The equation of state of the Hubbard model on the sawtooth chain

Spin-½ electrons move on an infinite one-dimensional lattice with sites A and B in each cell. Each cell's bonds, with the far end's cell offset in brackets, are of two types:
  α (base): A–A(1), with t = 1
  β (teeth): A–B, B–A(1), with t = 1.5
Coordination numbers are 4 for A, and 2 for B.

  H = −Σ_bonds t T_ij + Σ_sites U d_i,

with T_ij = Σ_σ (c†_iσ c_jσ + h.c.), n_i = n_i↑ + n_i↓ and d_i = n_i↑ n_i↓. Here U = 6. Let e(n) be the ground-state energy per site at n electrons per site. What do bounds on it prove about the chemical potential, the charge gap at n = 1 and phase separation?

Bounds are rounded outwards (lower ones down, upper ones up), and the lines' intercepts down. Percentages come from the printed numbers.

Lower bounds come from Anderson's argument. In a symmetry-averaged state equivalent terms have equal means, so one cell of H − μ Σ n_i has the same mean as any cluster operator h with the same total coefficient for each type of term. That mean is at least the lowest level of h over all particle numbers. The coefficients are optimized on the sites A0 B0 A1 B1, and then on A0 B0 A1 B1 A2 B2 A3, there with T_ij and S_i·S_j allowed on further pairs (S_i the spin at i), in 1 s a point. Sites are named by position, so B1 is site B of cell 1. Upper bounds are from matrix-product states of bond dimension up to 56. The gap between the two is given relative to the energy that the upper bound gains over uncorrelated sites, filled at random so as to minimize just the on-site terms.

At n = 1, with sites numbered from 1 as listed, the coefficients on four sites, at μ = 4.33, round to
  h = −T_13 − 1.12 T_12 − 1.49 T_23 − 0.39 T_34 + 1.37 d_1 + 4.63 d_3 + 6.07 d_2 − 0.07 d_4 − 1.42 n_1 − 2.91 n_3 − 4.47 n_2 + 0.14 n_4.
With 0, 1, 2, … electrons the lowest levels are about 0.00, −5.87, −10.15, −10.739, −10.737, −10.730, −10.23, −8.50, −5.32. The proved minimum gives e ≥ [−10.7390 + 4.33 × 2]/2 = −1.0395. A separate certificate, not shown, has less rounded coefficients, and its own minimum over all particle numbers gives −1.0356.

The table's other lower bounds, including all those on 7 sites, come from separate certificates that are not shown. Unless stated otherwise, what follows uses the better lower bound in each row. Each certificate holds at every density, as a line of slope μ below e(n).
n | lower bound, 4 sites | lower bound, 7 sites | upper bound | uncorrelated sites | gap | the better bound's line
1/4 | −1.0406 | −0.9813 | −0.9319 | 0 | 5.3% | −0.0861 − 3.581n
1/2 | −1.7954 | −1.5196 | −1.4516 | 0 | 4.7% | −0.8866 − 1.266n
3/4 | −1.6742 | −1.5185 | −1.4658 | 0 | 3.6% | −2.366 + 1.13n
1 | −1.0356 | −0.9630 | −0.9310 | 0 | 3.4% | −4.91 + 3.947n
7/6 | −0.2160 | −0.1358 | −0.1160 | 1.0000 | 1.8% | −6.717 + 5.641n
5/4 | 0.2316 | 0.3447 | 0.3610 | 1.5000 | 1.4% | −7.0316 + 5.901n
3/2 | 1.9393 | 1.9478 | 1.9486 | 3.0000 | 0.076% | −9.6682 + 7.744n
5/3 | 3.2838 | 3.2857 | 3.2874 | 4.0000 | 0.24% | −10.1843 + 8.082n
7/4 | 3.9594 | 3.9616 | 3.9627 | 4.5000 | 0.20% | −10.2712 + 8.133n
Exactly, e(0) = 0 and e(2) = 6.

Since e is convex, its slopes on either side of n lie between those of any chords to a lower and a higher density. The best chords give:
  n = 1/4: μ ≥ (−0.9813 − 0)/0.25 ≥ −3.93 and μ ≤ (−1.4516 + 0.9813)/0.25 ≤ −1.88
  n = 1/2: μ ≥ (−1.5196 + 0.9319)/0.25 ≥ −2.36 and μ ≤ (−1.4658 + 1.5196)/0.25 ≤ 0.22
  n = 3/4: μ ≥ (−1.5185 + 1.4516)/0.25 ≥ −0.27 and μ ≤ (−0.9310 + 1.5185)/0.25 ≤ 2.35
  n = 1: μ ≥ (−0.9630 + 1.4658)/0.25 ≥ 2.01 and μ ≤ (−0.1160 + 0.9630)/(1/6) ≤ 5.09
  n = 7/6: μ ≥ (−0.1358 + 0.9310)/(1/6) ≥ 4.77 and μ ≤ (0.3610 + 0.1358)/(1/12) ≤ 5.97
  n = 5/4: μ ≥ (0.3447 + 0.1160)/(1/12) ≥ 5.52 and μ ≤ (1.9486 − 0.3447)/0.25 ≤ 6.42
  n = 3/2: μ ≥ (1.9478 − 0.3610)/0.25 ≥ 6.34 and μ ≤ (3.2874 − 1.9478)/(1/6) ≤ 8.04
  n = 5/3: μ ≥ (3.2857 − 1.9486)/(1/6) ≥ 8.02 and μ ≤ (3.9627 − 3.2857)/(1/12) ≤ 8.13
  n = 7/4: μ ≥ (3.9616 − 3.2874)/(1/12) ≥ 8.09 and μ ≤ (6 − 3.9616)/0.25 ≤ 8.16
The charge gap at n = 1, the jump of the slope, is at most 5.09 − 2.01 = 3.08. Chords cannot show that it is positive.

If two densities coexist, e is linear between them. That rules out these pairs, and any that enclose them:
  0 and 1/2: mixed with weights 1/2 and 1/2, they have energy at least −0.7598, but e(1/4) ≤ −0.9319;
  1/4 and 3/4: mixed with weights 1/2 and 1/2, they have energy at least −1.2499, but e(1/2) ≤ −1.4516;
  1/2 and 1: mixed with weights 1/2 and 1/2, they have energy at least −1.2413, but e(3/4) ≤ −1.4658;
  3/4 and 7/6: mixed with weights 2/5 and 3/5, they have energy at least −0.6889, but e(1) ≤ −0.9310;
  1 and 5/4: mixed with weights 1/3 and 2/3, they have energy at least −0.0912, but e(7/6) ≤ −0.1160;
  7/6 and 3/2: mixed with weights 3/4 and 1/4, they have energy at least 0.3851, but e(5/4) ≤ 0.3610;
  5/4 and 5/3: mixed with weights 2/5 and 3/5, they have energy at least 2.1093, but e(3/2) ≤ 1.9486;
  3/2 and 7/4: mixed with weights 1/3 and 2/3, they have energy at least 3.2903, but e(5/3) ≤ 3.2874;
  5/3 and 2: mixed with weights 3/4 and 1/4, they have energy at least 3.9642, but e(7/4) ≤ 3.9627.

At a given μ the density minimizes e − μn. A line a + sn and a trial value Φ of e − μn then require a + (s − μ)n ≤ Φ.
  At μ = −1 the state with n = 1/2 reaches −0.9516, so n ≥ (−0.9516 + 0.0861)/(−3.581 + 1) ≥ 0.33 and n ≤ (−0.9516 + 2.3660)/(1.13 + 1) ≤ 0.67.
  At μ = 1 the state with n = 3/4 reaches −2.2158, so n ≥ (−2.2158 + 0.8866)/(−1.266 − 1) ≥ 0.58 and n ≤ (−2.2158 + 4.9100)/(3.947 − 1) ≤ 0.92.
  At μ = 3.5 the state with n = 1 reaches −4.4310, so n ≥ (−4.4310 + 2.3660)/(1.13 − 3.5) ≥ 0.87 and n ≤ (−4.4310 + 6.7170)/(5.641 − 3.5) ≤ 1.07.
  At μ = 6 the state with n = 5/4 reaches −7.1390, so n ≥ (−7.1390 + 6.7170)/(5.641 − 6) ≥ 1.17 and n ≤ (−7.1390 + 9.6682)/(7.744 − 6) ≤ 1.46.